Is the CCSD density matrix that of any state? HPNH with P–N at 1.9 Å, (8e, 7o)

The model geometry is planar Cs, with these bond lengths in Å: P–N 1.58; N–H1 1.03; P–H2 1.45. Angles: H1–N–P 109°, H2–P–N 99°. Dihedral: H1–N–P–H2 180°. From there P–N is set to 1.9 Å, the pieces moving rigidly. H is the Coulomb Hamiltonian of 8 electrons in the 7 natural orbitals of a ¹A′ CASSCF/cc-pVDZ solution, with 8 inner orbitals (7 a′, 1 a″) kept full. This finite model is defined by its integrals in double precision, and its lower bounds say nothing about the continuum.

Orbitals (Cs labels; main atomic weights):
1 (a′): on N; N 2s 74%, N 2p 18%
2 (a′): σ(N–H1); N 2p 58%, H1 1s 37%
3 (a′): σ(P–N); N 2p 59%, P 3p 39%
4 (a″): π(P–N); N 2p 51%, P 3p 48%
5 (a″): π*(P–N); P 3p 51%, N 2p 49%
6 (a′): σ*(P–N); P 3p 50%, N 2p 33%
7 (a′): σ*(N–H1); H1 1s 56%, N 2p 29%

The determinant Φ with occupations |2222000⟩ lies at −396.2333 hartree. E is H's lowest singlet eigenvalue, in millihartree (mEh) from there, and −E will be called the correlation energy. Which positivity conditions do the CCSD moments break, and does that take the CCSD energy below E?

Energy bounds are rounded outwards (lower ones down, upper ones up), and the Hartree–Fock, MP2, CCSD and CCSD(T) energies towards E. The bounds' gaps, and the percentages that follow, come from the printed numbers.

⟨H⟩ is linear in the one- and two-electron density matrices (the moments), so its minimum under conditions that every state obeys is a lower bound, here certified in interval arithmetic. The minimizing moments are called the optimum. With annihilators a, occupations n = a†a and their total N, ⟨B†B⟩ ≥ 0 for any linear combination B of monomials aa (D), a†a† (Q) or a†a (G). For aaa (T1) or a†aa (T2), the three-electron terms cancel in ⟨B†B + BB†⟩ ≥ 0. The moments are spin-invariant, and obey the sum rules ⟨X(N − 8)⟩ = ⟨XS_z⟩ = 0 for X = 1 or a†a.

Full CI (260 ¹A′ functions) gives a state Ψ with the leading weights |2222000⟩ 0.866, |2220200⟩ 0.078, |2211110⟩ 0.022, |2202020⟩ 0.011, |2022002⟩ 0.0077, |2200220⟩ 0.0034. Ψ proves E ≤ −138.520 and is numerically exact, so a lower bound's gap to that is its own slack. MP2, CCSD (iterated from the CISD amplitudes) and CCSD(T) are floating-point values for the same H, on the restricted Hartree–Fock solution that Φ relaxes to. Its HOMO–LUMO gap is 0.42 hartree. In mEh from Φ, it lies at −0.304, MP2 at −125.520, CCSD at −135.751 and CCSD(T) at −136.386.

The CCSD moments are symmetrized matrix elements between its left (Λ) and right states. They obey the sum rules and give its energy, but since the two states differ, squares need not be positive. Like the optima, they are uncertified. In this selection, n with no arrow counts both spins, and S is an orbital's spin.
rounded mean of | Ψ | CCSD | DQG+T1+T2 | DQG
n₁ | 1.995 | 1.995 | 1.994 | 1.987
n₂ | 1.975 | 1.975 | 1.974 | 1.969
n₃ | 1.944 | 1.949 | 1.941 | 1.935
n₄ | 1.807 | 1.814 | 1.808 | 1.792
n₅ | 0.196 | 0.188 | 0.195 | 0.222
n₆ | 0.058 | 0.052 | 0.060 | 0.066
n₇ | 0.026 | 0.026 | 0.027 | 0.030
a†₅↑a†₅↓a₄↓a₄↑ | −0.271 | −0.269 | −0.270 | −0.285
a†₆↑a†₆↓a₃↓a₃↑ | −0.116 | −0.112 | −0.119 | −0.129
a†₇↑a†₇↓a₂↓a₂↑ | −0.094 | −0.094 | −0.095 | −0.106
S₃·S₆ | −0.014 | −0.013 | −0.014 | −0.017
S₄·S₅ | −0.013 | −0.011 | −0.013 | −0.009

An eigenvalue is the least value of a condition's mean square over B with coefficients of norm 1. For the CCSD moments:
condition | eigenvalue | its operator B
D | −0.00055 | 0.86 a₆↓a₆↑ − 0.48 a₅↓a₅↑ − 0.13 a₄↓a₄↑ + 0.10 a₇↓a₇↑ + …
Q | −0.00063 | 0.69 a†₄↑a†₄↓ − 0.69 a†₃↑a†₃↓ + 0.19 a†₅↑a†₅↓ + …
G | −0.00058 | 0.82 a†₃↑a₆↓ + 0.51 a†₄↑a₅↓ + 0.20 a†₂↑a₇↓ − 0.11 a†₅↑a₄↓ + …
T1 | −0.00048 | 0.77 a₅↓a₅↑a₁↑ − 0.46 a₆↓a₆↑a₁↑ + 0.22 a₄↓a₄↑a₁↑ + 0.20 a₇↑a₆↓a₁↑ − 0.18 a₇↓a₆↑a₁↑ + …
T2 | −0.0016 | 0.48 n₅↓a₄↑ + 0.44 n₅↑a₄↑ − 0.39 a†₄↓a₅↓a₅↑ − 0.33 n₄↓a₄↑ − 0.29 a†₆↑a₅↑a₃↑ + …

CCSD violates D, for example on orbitals 3 [σ(P–N)], 4 [π(P–N)], 5 [π*(P–N)] and 6 [σ*(P–N)]. Take B₁ = a₄↓a₃↑, B₂ = a₄↑a₃↓ and B₃ = a₆↓a₅↑.
rounded mean of | Ψ | CCSD
B₁†B₁ = n₃↑n₄↓ | 0.88824 | 0.89047
B₂†B₂ = n₃↓n₄↑ | 0.88824 | 0.89047
B₃†B₃ = n₅↑n₆↓ | 0.01306 | 0.00892
B₁†B₂ = a†₃↑a†₄↓a₄↑a₃↓ | −0.00673 | −0.00720
B₁†B₃ = a†₃↑a†₄↓a₆↓a₅↑ | 0.03929 | 0.04119
B₂†B₃ = a†₃↓a†₄↑a₆↓a₅↑ | −0.08583 | −0.08090
For B = B₁ − 2B₂ − 20B₃, the last column gives ⟨B†B⟩ = 0.89047 + 4×0.89047 + 400×0.00892 + 4×0.00720 − 40×0.04119 − 80×0.08090 = −0.07045, against 1.25412 in Ψ.

CCSD violates Q, for example on orbitals 4 [π(P–N)] and 5 [π*(P–N)]. Take B₁ = a†₅↑a†₅↓ and B₂ = a†₄↑a†₄↓.
rounded mean of | Ψ | CCSD
B₁†B₁ = (1−n₅↑)(1−n₅↓) = 1 − n₅↑ − n₅↓ + n₅↑n₅↓ | 0.88936 | 0.89366
B₂†B₂ = (1−n₄↑)(1−n₄↓) = 1 − n₄↑ − n₄↓ + n₄↑n₄↓ | 0.08383 | 0.08068
B₁†B₂ = a₅↓a₅↑a†₄↑a†₄↓ = a†₄↑a†₄↓a₅↓a₅↑ | −0.27084 | −0.26887
In the last column the cross term's size exceeds the Cauchy–Schwarz limit √(0.89366×0.08068) = 0.26852. For B = 3B₁ + 10B₂, ⟨B†B⟩ = 9×0.89366 + 100×0.08068 − 60×0.26887 = −0.02126, against 0.13684 in Ψ.

CCSD violates G, for example on orbitals 3 [σ(P–N)], 4 [π(P–N)], 5 [π*(P–N)] and 6 [σ*(P–N)]. Take B₁ = a†₆↑a₄↓, B₂ = a†₅↑a₃↓ and B₃ = a†₄↑a₆↓.
rounded mean of | Ψ | CCSD
B₁†B₁ = n₄↓(1−n₆↑) = n₄↓ − n₄↓n₆↑ | 0.88630 | 0.88828
B₂†B₂ = n₃↓(1−n₅↑) = n₃↓ − n₃↓n₅↑ | 0.88558 | 0.88776
B₃†B₃ = (1−n₄↑)n₆↓ = n₆↓ − n₄↑n₆↓ | 0.01172 | 0.00740
B₁†B₂ = a†₄↓a₆↑a†₅↑a₃↓ = −a†₄↓a†₅↑a₆↑a₃↓ | −0.00291 | −0.00298
B₁†B₃ = a†₄↓a₆↑a†₄↑a₆↓ = −a†₄↑a†₄↓a₆↓a₆↑ | 0.01773 | 0.01764
B₂†B₃ = a†₃↓a₅↑a†₄↑a₆↓ = a†₃↓a†₄↑a₆↓a₅↑ | −0.08583 | −0.08090
For B = B₁ − 3B₂ − 33B₃, the last column gives ⟨B†B⟩ = 0.88828 + 9×0.88776 + 1089×0.00740 + 6×0.00298 − 66×0.01764 − 198×0.08090 = −0.22784, against 3.47254 in Ψ.

CCSD violates T1, for example on orbitals 1 [on N], 3 [σ(P–N)], 4 [π(P–N)], 5 [π*(P–N)] and 6 [σ*(P–N)]. Take B₁ = a₃↓a₃↑a₁↑, B₂ = a₄↓a₄↑a₁↑, B₃ = a₅↓a₅↑a₁↑ and B₄ = a₆↓a₆↑a₁↑ (braces are anticommutators).
rounded mean of | Ψ | CCSD
{B₁†, B₁} = n₁↑n₃↑n₃↓ + (1−n₁↑)(1−n₃↑)(1−n₃↓) = 1 − n₁↑ − n₃↑ − n₃↓ + n₁↑n₃↑ + n₁↑n₃↓ + n₃↑n₃↓ | 0.95631 | 0.95970
{B₂†, B₂} = n₁↑n₄↑n₄↓ + (1−n₁↑)(1−n₄↑)(1−n₄↓) | 0.88862 | 0.89274
{B₃†, B₃} = n₁↑n₅↑n₅↓ + (1−n₁↑)(1−n₅↑)(1−n₅↓) | 0.08474 | 0.08168
{B₄†, B₄} = n₁↑n₆↑n₆↓ + (1−n₁↑)(1−n₆↑)(1−n₆↓) | 0.01686 | 0.01467
{B₁†, B₂} = [n₁↑ + (1−n₁↑)]a†₃↑a†₃↓a₄↓a₄↑ = a†₃↑a†₃↓a₄↓a₄↑ | 0.00660 | 0.00695
{B₁†, B₃} = [n₁↑ + (1−n₁↑)]a†₃↑a†₃↓a₅↓a₅↑ = a†₃↑a†₃↓a₅↓a₅↑ | −0.01678 | −0.01650
{B₁†, B₄} = [n₁↑ + (1−n₁↑)]a†₃↑a†₃↓a₆↓a₆↑ = a†₃↑a†₃↓a₆↓a₆↑ | −0.11568 | −0.11242
{B₂†, B₃} = [n₁↑ + (1−n₁↑)]a†₄↑a†₄↓a₅↓a₅↑ = a†₄↑a†₄↓a₅↓a₅↑ | −0.27084 | −0.26887
{B₂†, B₄} = [n₁↑ + (1−n₁↑)]a†₄↑a†₄↓a₆↓a₆↑ = a†₄↑a†₄↓a₆↓a₆↑ | −0.01773 | −0.01764
{B₃†, B₄} = [n₁↑ + (1−n₁↑)]a†₅↑a†₅↓a₆↓a₆↑ = a†₅↑a†₅↓a₆↓a₆↑ | 0.00749 | 0.00786
For B = 2B₁ − 9B₂ − 31B₃ + 21B₄, the last column gives ⟨B†B + BB†⟩ = 4×0.95970 + 81×0.89274 + 961×0.08168 + 441×0.01467 − 36×0.00695 + 124×0.01650 − 84×0.11242 − 558×0.26887 + 378×0.01764 − 1302×0.00786 = −0.12805, against 2.62110 in Ψ.

The lower bounds L are:
conditions | L | gap over −E | seconds
DQ | −643.916 | 365% | 0.09
DQG | −150.379 | 8.6% | 0.2
DQG+T1 | −144.302 | 4.2% | 0.3
DQG+T1+T2 | −139.381 | 0.62% | 1.6
Each comes with an identity ⟨H⟩ − L = a sum of squares, which holds for any moments that obey the sum rules. Split by condition, the certificates found give, in mEh:
certificate | moments | D | Q | G | T1 | T2 | rounding | ⟨H⟩ − L
DQ | Ψ | 172.427 | 332.967 | – | – | – | 0.002 | 505.396
DQ | CCSD | 173.132 | 335.033 | – | – | – | 0.000 | 508.165
DQG | Ψ | 0.483 | 2.092 | 9.283 | – | – | 0.001 | 11.859
DQG | CCSD | 0.408 | 2.219 | 12.001 | – | – | 0.000 | 14.628
DQG+T1 | Ψ | 0.133 | 0.556 | 2.558 | 2.535 | – | 0.000 | 5.782
DQG+T1 | CCSD | 0.032 | 0.474 | 6.276 | 1.769 | – | 0.000 | 8.551
DQG+T1+T2 | Ψ | 0.000 | 0.012 | 0.333 | 0.003 | 0.512 | 0.001 | 0.861
DQG+T1+T2 | CCSD | 0.000 | 0.034 | 1.725 | 0.003 | 1.868 | 0.000 | 3.630

CCSD is at least 2.769 mEh above E (about 2.0% of −E), although no state has its moments. CCSD(T) is at least 2.134 mEh above E (about 1.5% of −E). MP2 is at least 13.000 mEh above E (about 9.4% of −E).